Bottom of the lowest band, from local energies, in a simple cubic lattice with space group P4̄3m

A particle in the infinite continuum has H = −∇² + V, where

V = 1.5 C₁ − 0.8 C₂ − 2.5 C₃ + 0.8 C₄
C₁ = cos x + cos y + cos z
C₂ = cos(x + y) + cos(x − y) + cyclic
C₃ = sin x sin y sin z
C₄ = cos 2x + cos 2y + cos 2z

Lengths are in units of a/2π and energies of (2πħ/a)²/2m, for a cube of side a. Reciprocal vectors G = (h, j, l) have integer entries, and |G|² = h² + j² + l². Bound the least energy E₀, which is measured from V's mean. “+ cyclic” adds the two images, under x → y → z → x, of all the terms before it in its sum.

Bounds are rounded outwards (lower ones down, upper ones up). Percentages come from the printed numbers.

Term by term V ≥ −(1.5×3 + 0.8×6 + 2.5×1 + 0.8×3) = −14.2, and subdividing the cell proves V ≥ v = −6.91. To improve on E₀ ≥ −6.91, write H = (∇ + ∇S)†·(∇ + ∇S) + ε, with S real and periodic. Here ε = V + ∇²S − |∇S|² is the local energy of exp(−S). The first term is nonnegative and annihilates exp(−S), so min ε ≤ E₀ ≤ max ε (Barta).

Build S from C₁, C₂, C₃ and C₄. Each symmetrized wave C below has −∇²C = tC, so its coefficient in ∇Cᵢ·∇Cⱼ is that in CᵢCⱼ times (tᵢ + tⱼ − t)/2.

wave | t | size at most
C₁ | 1 | 3
C₂ | 2 | 6
C₃ | 3 | 1
C₄ | 4 | 3
C₅ = cos x cos y cos z | 3 | 1
C₆ = cos 2x cos y + cos 2x cos z + cyclic | 5 | 6
C₇ = cos 2x cos y cos z + cyclic | 6 | 3
C₈ = sin 2x sin y sin z + cyclic | 6 | 3
C₉ = cos(2x + 2y) + cos(2x − 2y) + cyclic | 8 | 6
C₁₀ = cos 3x + cos 3y + cos 3z | 9 | 3
C₁₁ = sin 2x sin 2y sin z + cyclic | 9 | 3
C₁₂ = cos 3x cos y + cos 3x cos z + cyclic | 10 | 6
C₁₃ = sin 3x sin y sin z + cyclic | 11 | 3
C₁₄ = cos 2x cos 2y cos 2z | 12 | 1
C₁₅ = cos 4x + cos 4y + cos 4z | 16 | 3

C₁² = 3/2 + C₂ + (1/2) C₄, so |∇C₁|² = 3/2 − (1/2) C₄
C₁C₂ = 2 C₁ + 6 C₅ + C₆, so ∇C₁·∇C₂ = 2 C₁ − C₆
C₁C₃ = (1/2) C₈, so ∇C₁·∇C₃ = −(1/2) C₈
C₁C₄ = (1/2) C₁ + C₆ + (1/2) C₁₀, so ∇C₁·∇C₄ = C₁ − C₁₀
C₂² = 3 + 2 C₂ + 2 C₄ + 4 C₇ + (1/2) C₉, so |∇C₂|² = 6 + 2 C₂ − 4 C₇ − C₉
C₂C₃ = (1/2) C₁₁, so ∇C₂·∇C₃ = −C₁₁
C₂C₄ = C₂ + 2 C₇ + C₁₂, so ∇C₂·∇C₄ = 2 C₂ − 2 C₁₂
C₃² = 1/8 − (1/8) C₄ + (1/16) C₉ − (1/8) C₁₄, so |∇C₃|² = 3/8 − (1/8) C₄ − (1/16) C₉ + (3/8) C₁₄
C₃C₄ = −(3/2) C₃ + (1/2) C₁₃, so ∇C₃·∇C₄ = −3 C₃ − C₁₃
C₄² = 3/2 + C₉ + (1/2) C₁₅, so |∇C₄|² = 6 − 2 C₁₅

For S = s₁C₁ + s₂C₂ + s₃C₃ + s₄C₄, ε has mean −1.5 s₁² − 6 s₂² − 0.375 s₃² − 6 s₄², and its terms include C₁ times 1.5 − s₁ − 4 s₁s₂ − 2 s₁s₄, C₂ times −0.8 − 2 s₂ − 2 s₂² − 4 s₂s₄, C₃ times −2.5 − 3 s₃ + 6 s₃s₄ and C₄ times 0.8 − 4 s₄ + 0.5 s₁² + 0.125 s₃².

The coefficients 1.5, −0.4, −5/6 and 0.2 would make ∇²S cancel V. Tuned for a term-by-term estimate, S = −0.17 C₂ − 0.004 C₃ + 0.2 C₄ gives
ε = −0.413406 + 1.5 C₁ − 0.3818 C₂ − 2.4928 C₃ + 0.000002 C₄ + 0.1156 C₇ + 0.028901 C₉ + 0.00136 C₁₁ − 0.136 C₁₂ − 0.0016 C₁₃ − 0.000006 C₁₄ + 0.08 C₁₅.
The waves add up to at most 10.869 in size, so E₀ ≥ −11.29, which is no better than v.

Tuned for the true minimum, S = 0.85 C₁ − 0.14 C₂ − 0.41 C₃ + 0.13 C₄ gives
ε = −1.3657875 + 0.905 C₁ − 0.4864 C₂ − 1.5898 C₃ + 0.6622625 C₄ − 0.238 C₆ + 0.0784 C₇ − 0.3485 C₈ + 0.03010625 C₉ + 0.221 C₁₀ + 0.1148 C₁₁ − 0.0728 C₁₂ − 0.1066 C₁₃ − 0.0630375 C₁₄ + 0.0338 C₁₅.
At (π/2, π/2, π/2), ε ≈ −4.28, and subdivision proves −4.31 ≤ ε ≤ 2.6 everywhere.

Since min ε is concave in S, it can be maximized numerically, and then proved by subdivision. The listed waves join S in order of their terms' sizes in the last ε above. The shortfall is measured from the upper end of −4.0898 ≤ E₀ ≤ −4.0897, which Ritz's method and a Schur complement give in 762 fully symmetric functions (the ground state is positive, so it has that symmetry).

waves in S | rounded coefficients of C₁, C₂, C₃, C₄ | E₀ ≥ | relative shortfall | time
C₁, C₂, C₃ and C₄ | 0.85, −0.14, −0.40, 0.13 | −4.284 | 4.8% | 2.6 s
+ C₆, C₈ | 0.90, −0.14, −0.50, 0.12 | −4.223 | 3.3% | 0.5 s
+ C₁₀, C₁₁, C₁₂ | 0.98, −0.17, −0.55, 0.16 | −4.158 | 1.7% | 0.5 s
+ C₅, C₇, C₉, C₁₃, C₁₄, C₁₅ | 1.1, −0.17, −0.61, 0.22 | −4.119 | 0.72% | 0.8 s

Add one wave to C₁, C₂, C₃ and C₄ and optimize again, for six of the eleven others. C₆ with a rounded coefficient of −0.018 gives E₀ ≥ −4.266 (removing 9.3% of the shortfall), C₈ with −0.037 gives −4.226 (30%), C₁₀ with 0.013 gives −4.221 (32%), C₁₁ with 0.012 gives −4.264 (10%) and C₁₃ with 0.0084 gives −4.255 (15%). C₁₂ removes little or nothing.

Second-order perturbation theory gives −1.5²×(3/2)/1 − 0.8²×3/2 − 2.5²×(1/8)/3 − 0.8²×(3/2)/4 ≈ −4.835, which is provably too low, by about 18% of |E₀|.